Twelve impenetrable particles of unequal masses

Point particles of masses 4, 1, 3, 3, 1, 3, 1, 1, 1, 3, 3 and 4 keep that order in a hard box of length 1. H = −Σ(1/mᵢ)∂ᵢ², and ψ vanishes at every contact, so this is a billiard in a 12-simplex. Bound its ground energy E, in units of π².

Bounds are rounded outwards (lower ones down, upper ones up). Percentages come from the printed bounds.

Equal masses m are free fermions with E = 650/m, and adding mass lowers E, so 325/2 ≤ E ≤ 650.

Let s₀, …, s₁₂ be the gaps. Their product φ is positive, and its local energy Hφ/φ, whose minimum is a lower bound (Barta), is 1/(2s₀s₁) + 2/(s₁s₂) + 2/(3s₂s₃) + 2/(3s₃s₄) + 2/(s₄s₅) + 2/(3s₅s₆) + 2/(s₆s₇) + 2/(s₇s₈) + 2/(s₈s₉) + 2/(3s₉s₁₀) + 2/(3s₁₀s₁₁) + 1/(2s₁₁s₁₂). Apply AM–GM with the weights (5, 8, 4, 4, 8, 3, 7, 6, 7, 4, 4, 5)/65. The resulting monomial is least at s = (5, 13, 12, 8, 12, 11, 10, 13, 13, 11, 8, 9, 5)/130, so π²E ≥ 8×65³/(5¹⁰·6⁶·7¹⁴·8³²·9¹²·10¹⁰·11²²·12⁴⁰·13³⁹·20¹⁰)^(1/65), or E ≥ 212.0.

Dropping the kinetic energy of every (k + 1)-th particle turns it into a wall that may stand anywhere. A block between walls costs e/length², and by Hölder the blocks together cost at least (Σ∛e)³. Unequal blocks are triangles and tetrahedra, certified by finite elements. Their e and all cube roots are rounded down.

k | frozen particles | blocks' masses and e | cost
1 | 1, 3, 5, 7, 9, 11 | (1) 1; (3) 1/3; (3) 1/3; (1) 1; (3) 1/3; (4) 1/4 | (1 + 0.693 + 0.693 + 1 + 0.693 + 0.629)³ ≥ 104.3
1 | 2, 4, 6, 8, 10, 12 | (4) 1/4; (3) 1/3; (1) 1; (1) 1; (1) 1; (3) 1/3 | (0.629 + 0.693 + 1 + 1 + 1 + 0.693)³ ≥ 126.1
2 | 1, 4, 7, 10 | (1, 3) 3.111; (1, 3) 3.111; (1, 1) 5; (3, 4) 1.450 | (1.459 + 1.459 + 1.709 + 1.131)³ ≥ 190.9
2 | 2, 5, 8, 11 | (4) 1/4; (3, 3) 5/3; (3, 1) 3.111; (1, 3) 3.111; (4) 1/4 | (0.629 + 1.185 + 1.459 + 1.459 + 0.629)³ ≥ 154.0
2 | 3, 6, 9, 12 | (4, 1) 2.812; (3, 1) 3.111; (1, 1) 5; (3, 3) 5/3 | (1.411 + 1.459 + 1.709 + 1.185)³ ≥ 191.5
3 | 1, 5, 9 | (1, 3, 3) 7.330; (3, 1, 1) 10.12; (3, 3, 4) 4.237 | (1.942 + 2.163 + 1.618)³ ≥ 187.4
3 | 2, 6, 10 | (4) 1/4; (3, 3, 1) 7.330; (1, 1, 1) 14; (3, 4) 1.450 | (0.629 + 1.942 + 2.410 + 1.131)³ ≥ 228.3
3 | 3, 7, 11 | (4, 1) 2.812; (3, 1, 3) 7.028; (1, 1, 3) 10.12; (4) 1/4 | (1.411 + 1.915 + 2.163 + 0.629)³ ≥ 228.9
3 | 4, 8, 12 | (4, 1, 3) 6.515; (1, 3, 1) 10.83; (1, 3, 3) 7.330 | (1.867 + 2.212 + 1.942)³ ≥ 218.2

Each particle moves in k of its k + 1 rows, so E ≥ 104.3 + 126.1 ≥ 230.4, E ≥ (190.9 + 154.0 + 191.5)/2 ≥ 268.2 and E ≥ (187.4 + 228.3 + 228.9 + 218.2)/3 ≥ 287.6. From above, try Πsᵃ, with a power a for each gap.

gap | adjacent Σ1/m | a | Σ(1/m)/(2a − 1) | mean s
s₀ | 1/4 | 1 | 1/4 | 3/49.5 = 0.061
s₁ | 1/4 + 1 = 5/4 | 3/2 | 5/8 | 4/49.5 = 0.081
s₂ | 1 + 1/3 = 4/3 | 3/2 | 2/3 | 4/49.5 = 0.081
s₃ | 1/3 + 1/3 = 2/3 | 5/4 | 4/9 | 3.5/49.5 = 0.071
s₄ | 1/3 + 1 = 4/3 | 3/2 | 2/3 | 4/49.5 = 0.081
s₅ | 1 + 1/3 = 4/3 | 3/2 | 2/3 | 4/49.5 = 0.081
s₆ | 1/3 + 1 = 4/3 | 3/2 | 2/3 | 4/49.5 = 0.081
s₇ | 1 + 1 = 2 | 7/4 | 4/5 | 4.5/49.5 = 0.091
s₈ | 1 + 1 = 2 | 7/4 | 4/5 | 4.5/49.5 = 0.091
s₉ | 1 + 1/3 = 4/3 | 3/2 | 2/3 | 4/49.5 = 0.081
s₁₀ | 1/3 + 1/3 = 2/3 | 5/4 | 4/9 | 3.5/49.5 = 0.071
s₁₁ | 1/3 + 1/4 = 7/12 | 5/4 | 7/18 | 3.5/49.5 = 0.071
s₁₂ | 1/4 | 1 | 1/4 | 3/49.5 = 0.061

With Σ(2a + 1) = 49.5 and the fourth column's sum, Dirichlet's integral gives π²E ≤ 48.5×47.5×(2641/360)/4. A polynomial factor improves on it:

degree | terms | E ≤ | excess over 287.6 | time
0 | 1 | 428.1 | 49% | 9 ms
1 | 13 | 417.7 | 45% | 10 ms
2 | 91 | 389.9 | 36% | 30 ms
3 | 455 | 379.1 | 32% | 0.7 s

So 287.6 ≤ E ≤ 379.1, where the lower bound is that of k = 3. The last trial state has the mean gaps (0.051, 0.081, 0.083, 0.068, 0.084, 0.084, 0.085, 0.098, 0.097, 0.085, 0.068, 0.065, 0.051).